A ladder of bounds on the lowest ¹Σg⁺, ³Σu⁺ and ¹Σu⁺ levels of Li₂H₂⁶⁺ (line, R = 2 bohr)

Two electrons move in the continuum around fixed nuclei: H(1), Li(1), Li(2) and H(2) lie on a line in that order, with spacing R, where R = 2. In atomic units Ĥ = h₁ + h₂ + 1/r₁₂, with h = −∇²/2 − 1/r_H(1) − 3/r_Li(1) − 3/r_Li(2) − 1/r_H(2). Energies omit the nuclear repulsion, 2·3/2 + 9/2 + 2·3/4 + 1/6 ≈ 9.167. The point group is D∞h, of whose rotations about the z axis only multiples of 45° are used to sort the states. In each of the sectors ¹Σg⁺ (totally symmetric), ³Σu⁺ (transforming like z) and ¹Σu⁺, the levels are E₀ ≤ E₁ ≤ …, with each multiplet counted once. Enclose E₀.

Bounds are rounded outwards (lower ones and ρ down, upper ones up). Percentage gaps come from the printed numbers.

The simplest bound unites the centres. With the hydrogen-like g_A = −∇²/2 − 8/r_A, h = (1/8)g_H(1) + (3/8)g_Li(1) + (3/8)g_Li(2) + (1/8)g_H(2), so dropping the repulsion and filling each g's shells gives at least −64 for singlets (1s²) and −40 for triplets (1s 2s). The states of h below −1.63 are counted by the eigenvalues above 1 of its Birman–Schwinger kernel. Expanding that in 2024 Sturmians, with a bound on the rest, shows that eigenvalue number 24 is at most 0.967, so there are only 23: 5×σg + 4×σu + 3×πu + 2×πg + δg + δu. Gaussian orbitals |i⟩ approximate those, and 2×σg + 2×σu + πu + πg more allow for correlation. Bounds on their residuals prove h ≥ Σ eᵢ|i⟩⟨i| − 1.63(1 − P), where P projects on all 31. These are the main ones used below, with their radius about the centre of charge, their mean inverse distance from each kind of centre (which shows where they sit) and their e:

orbital | √⟨r²⟩ | ⟨1/r_H(1)⟩ | ⟨1/r_Li(1)⟩ | e
1σg | 1.11 | 0.37 | 1.71 | −6.849
1σu | 1.15 | 0.38 | 1.80 | −6.669
2σg | 1.42 | 0.39 | 0.88 | −3.539
3σg | 2.3 | 0.49 | 0.63 | −3.070
2σu | 2.6 | 0.61 | 0.57 | −3.064

¹Σg⁺ has 7·8/2 (σg⊗σg) + 6·7/2 (σu⊗σu) + 4·5/2 (πu⊗πu) + 3·4/2 (πg⊗πg) + 1·2/2 (δg⊗δg) + 1·2/2 (δu⊗δu) = 67 configurations. ³Σu⁺ has 7·6 (σg⊗σu) + 4·3 (πu⊗πg) + 1·1 (δg⊗δu) = 55 configurations. ¹Σu⁺ has 7·6 (σg⊗σu) + 4·3 (πu⊗πg) + 1·1 (δg⊗δu) = 55 configurations. Without repulsion a configuration has its bare energy, the sum of its e. A state with an electron outside P is only known to lie above −6.849 − 1.63 = −8.479, a ceiling on every bound from these orbitals. Bazley's projection restores part of the repulsion: by Cauchy–Schwarz, 1/r₁₂ is at least the operator that is (Q r₁₂ Q)⁻¹ on a set Q of configurations and 0 elsewhere, so that replacement lowers every level.

Alone in Q, a configuration is lifted by 1/⟨r₁₂⟩, which is less than its true ⟨1/r₁₂⟩, while the others stay at their bare energies. The lowest few are:

sector | configuration | bare | ⟨r₁₂⟩ | bare + 1/⟨r₁₂⟩ | ⟨1/r₁₂⟩
¹Σg⁺ | (1σg)² | −6.849 − 6.849 = −13.698 | 1.372 | −12.97 | 1.17
¹Σg⁺ | (1σu)² | −6.669 − 6.669 = −13.338 | 1.409 | −12.63 | 1.22
¹Σg⁺ | 1σg 2σg | −6.849 − 3.539 = −10.388 | 1.581 | −9.76 | 0.913
¹Σg⁺ | 1σg 3σg | −6.849 − 3.070 = −9.919 | 2.381 | −9.50 | 0.592
³Σu⁺ | 1σg 1σu | −6.849 − 6.669 = −13.518 | 2.054 | −13.03 | 0.516
³Σu⁺ | 1σu 2σg | −6.669 − 3.539 = −10.208 | 1.724 | −9.63 | 0.725
³Σu⁺ | 1σg 2σu | −6.849 − 3.064 = −9.913 | 2.578 | −9.53 | 0.487
³Σu⁺ | 1σu 3σg | −6.669 − 3.070 = −9.739 | 2.413 | −9.32 | 0.508
¹Σu⁺ | 1σg 1σu | −6.849 − 6.669 = −13.518 | 0.7300 | −12.15 | 1.87
¹Σu⁺ | 1σu 2σg | −6.669 − 3.539 = −10.208 | 1.564 | −9.57 | 0.885
¹Σu⁺ | 1σg 2σu | −6.849 − 3.064 = −9.913 | 2.556 | −9.52 | 0.546
¹Σu⁺ | 1σu 3σg | −6.669 − 3.070 = −9.739 | 2.394 | −9.32 | 0.598

With Q made of all configurations of the lowest orbitals (57 s in all), each sector's first two levels are bounded as follows:

orbitals | size of Q in ¹Σg⁺ | E₀ ≥ | E₁ ≥ | size of Q in ³Σu⁺ | E₀ ≥ | E₁ ≥ | size of Q in ¹Σu⁺ | E₀ ≥ | E₁ ≥
1 | 1 | −13.338 | −12.970 | 0 | −13.518 | −10.208 | 0 | −13.518 | −10.208
2 | 2 | −13.062 | −12.115 | 1 | −13.032 | −10.208 | 1 | −12.149 | −10.208
3 | 4 | −13.055 | −12.092 | 2 | −13.021 | −9.913 | 2 | −12.132 | −9.913
5 | 5 | −13.054 | −12.089 | 2 | −13.021 | −9.913 | 2 | −12.132 | −9.913
7 | 10 | −13.052 | −12.057 | 6 | −13.020 | −9.640 | 6 | −12.096 | −9.621
11 | 18 | −13.048 | −12.043 | 13 | −13.016 | −9.625 | 13 | −12.083 | −9.605
23 | 36 | −13.047 | −12.030 | 27 | −13.015 | −9.621 | 27 | −12.069 | −9.605
27 | 51 | −13.042 | −11.991 | 39 | −13.011 | −9.610 | 39 | −12.033 | −9.593
31 | 67 | −13.039 | −11.912 | 55 | −13.009 | −9.605 | 55 | −11.948 | −9.589

For a normalized ψ of K symmetrized correlated Gaussians, λ = ⟨Ĥ⟩ is an upper bound and r = (Ĥ − λ)ψ is the residual. If λ < ρ ≤ E₁, then (Ĥ − E₀)(Ĥ − ρ) ≥ 0, which gives Temple's E₀ ≥ λ − ‖r‖²/(ρ − λ). Even with half its kinetic energy, h is certified to stay above −13.9. So with T the electrons' kinetic energy and any s > 0, Ĥ + c ≥ (T + s)/2 for c = 27.8 + s/2. Dividing the product by Ĥ + c discounts the residual's short wavelengths, and gives the weighted bound E₀ ≥ λ − μ(ρ + c)/(ρ − λ) for a certified μ ≥ 2⟨r|(T + s)⁻¹|r⟩. Both norms are rounded up far enough to cover the rounding of λ.

¹Σg⁺ has ρ = −11.912, s = 5 and c = 30.3:

K | λ | ‖r‖² | μ | Temple's bound | weighted bound | seconds
2 | −12.815 | 43.6 | 0.434 | −61.1 | −21.653 | 0.1
4 | −12.969 | 29.3 | 0.113 | −40.7 | −14.935 | 0.2
8 | −13.017 | 13.5 | 0.0188 | −25.3 | −13.330 | 0.5
16 | −13.0266 | 6.85 | 0.00479 | −19.18 | −13.1057 | 1.2
32 | −13.02840 | 2.96 | 0.000435 | −15.68 | −13.03557 | 2.8
64 | −13.028557 | 1.08 | 3.82×10⁻⁵ | −13.996 | −13.029187 | 8.7
128 | −13.0285700 | 0.465 | 2.21×10⁻⁶ | −13.446 | −13.0286064 | 29

In the last row ρ − λ = 1.1165700, so the weighted bound subtracts 2.21×10⁻⁶·18.388/1.1165700 ≤ 0.0000364.

³Σu⁺ has ρ = −9.605, s = 10 and c = 32.8:

K | λ | ‖r‖² | μ | Temple's bound | weighted bound | seconds
2 | −12.808 | 43.7 | 0.388 | −26.5 | −15.618 | 0.1
4 | −12.955 | 29.1 | 0.0989 | −21.65 | −13.640 | 0.3
8 | −12.9966 | 13.6 | 0.0107 | −17.01 | −13.0698 | 0.6
16 | −13.00068 | 5.72 | 0.00135 | −14.69 | −13.00991 | 1.3
32 | −13.001232 | 1.99 | 0.000140 | −13.588 | −13.002189 | 3.0
64 | −13.0012942 | 0.760 | 1.13×10⁻⁵ | −13.226 | −13.0013714 | 8.8
128 | −13.00129833 | 0.402 | 1.00×10⁻⁶ | −13.120 | −13.00130516 | 29

In the last row ρ − λ = 3.39629833, so the weighted bound subtracts 1.00×10⁻⁶·23.195/3.39629833 ≤ 0.00000683.

¹Σu⁺ has ρ = −9.589, s = 10 and c = 32.8:

K | λ | ‖r‖² | μ | Temple's bound | weighted bound | seconds
4 | −11.732 | 25.4 | 0.117 | −23.6 | −13.000 | 0.3
8 | −11.782 | 13.1 | 0.0236 | −17.76 | −12.032 | 0.5
16 | −11.7927 | 5.87 | 0.00496 | −14.46 | −11.8450 | 1.1
32 | −11.79517 | 3.53 | 0.000730 | −13.40 | −11.80286 | 2.6
64 | −11.795464 | 1.04 | 6.71×10⁻⁵ | −12.267 | −11.796170 | 8.2
128 | −11.7954909 | 0.515 | 5.37×10⁻⁶ | −12.029 | −11.7955474 | 27
256 | −11.79549265 | 0.283 | 8.45×10⁻⁷ | −11.924 | −11.79550154 | 99

In the last row ρ − λ = 2.20649265, so the weighted bound subtracts 8.45×10⁻⁷·23.211/2.20649265 ≤ 0.00000889.

Here are the lower bounds together. In brackets is each one's gap to the best upper bound, relative to the ionization energy (the ion's ground energy, from a separate trial function, less this level's upper bound: −6.847 + 13.028 = 6.181 for ¹Σg⁺, −6.847 + 13.001 = 6.154 for ³Σu⁺, −6.847 + 11.795 = 4.948 for ¹Σu⁺).

method | ¹Σg⁺ | ³Σu⁺ | ¹Σu⁺
united centres | −64 (825%) | −40 (439%) | −64 (1055%)
bare | −13.698 (11%) | −13.518 (8.4%) | −13.518 (35%)
Bazley, one configuration | −13.338 (5.0%) | −13.032 (0.50%) | −12.149 (7.1%)
Bazley, 31 orbitals | −13.039 (0.17%) | −13.009 (0.13%) | −11.948 (3.1%)
Temple | −13.446 (6.8%) | −13.120 (1.9%) | −11.924 (2.6%)
weighted | −13.0286064 (0.00059%) | −13.00130516 (0.00011%) | −11.79550154 (0.00018%)
E₀ ∈ | [−13.0286064, −13.0285700] | [−13.00130516, −13.00129833] | [−11.79550154, −11.79549265]

³Σu⁺ − ¹Σg⁺ is in [0.02726484, 0.02730807], and the first row whose bound on ³Σu⁺ proves that order is "Bazley, 31 orbitals". ¹Σu⁺ − ¹Σg⁺ is in [1.23306846, 1.23311375], and the first row whose bound on ¹Σu⁺ proves that order is "Bazley, one configuration". Adding at least 9.166 for the centres puts ¹Σg⁺ above −3.863, at least 5.137 above separated ground-state Li²⁺ + Li²⁺ + H⁺ + H⁺ (−9/2 − 9/2 = −9). Adding at least 9.166 for the centres puts ³Σu⁺ above −3.836, at least 5.164 above separated ground-state Li²⁺ + Li²⁺ + H⁺ + H⁺. The lowest triplet is ³Σu⁺, as the same methods give ³Σg⁺ ≥ −9.744, ³Πu ≥ −9.600, ³Πg ≥ −9.434 and at least −8.597 in every other sector. The last trial functions have these means, which are not bounds (Σ runs over the electrons, and equivalent centres are averaged):

state | kinetic energy | r₁₂ | 1/r₁₂ | Σ1/r_H(1) | Σ1/r_Li(1)
¹Σg⁺ | 8.802 | 2.04 | 0.533 | 0.746 | 3.478
³Σu⁺ | 9.033 | 2.08 | 0.507 | 0.748 | 3.508
¹Σu⁺ | 7.352 | 0.862 | 1.566 | 0.745 | 3.204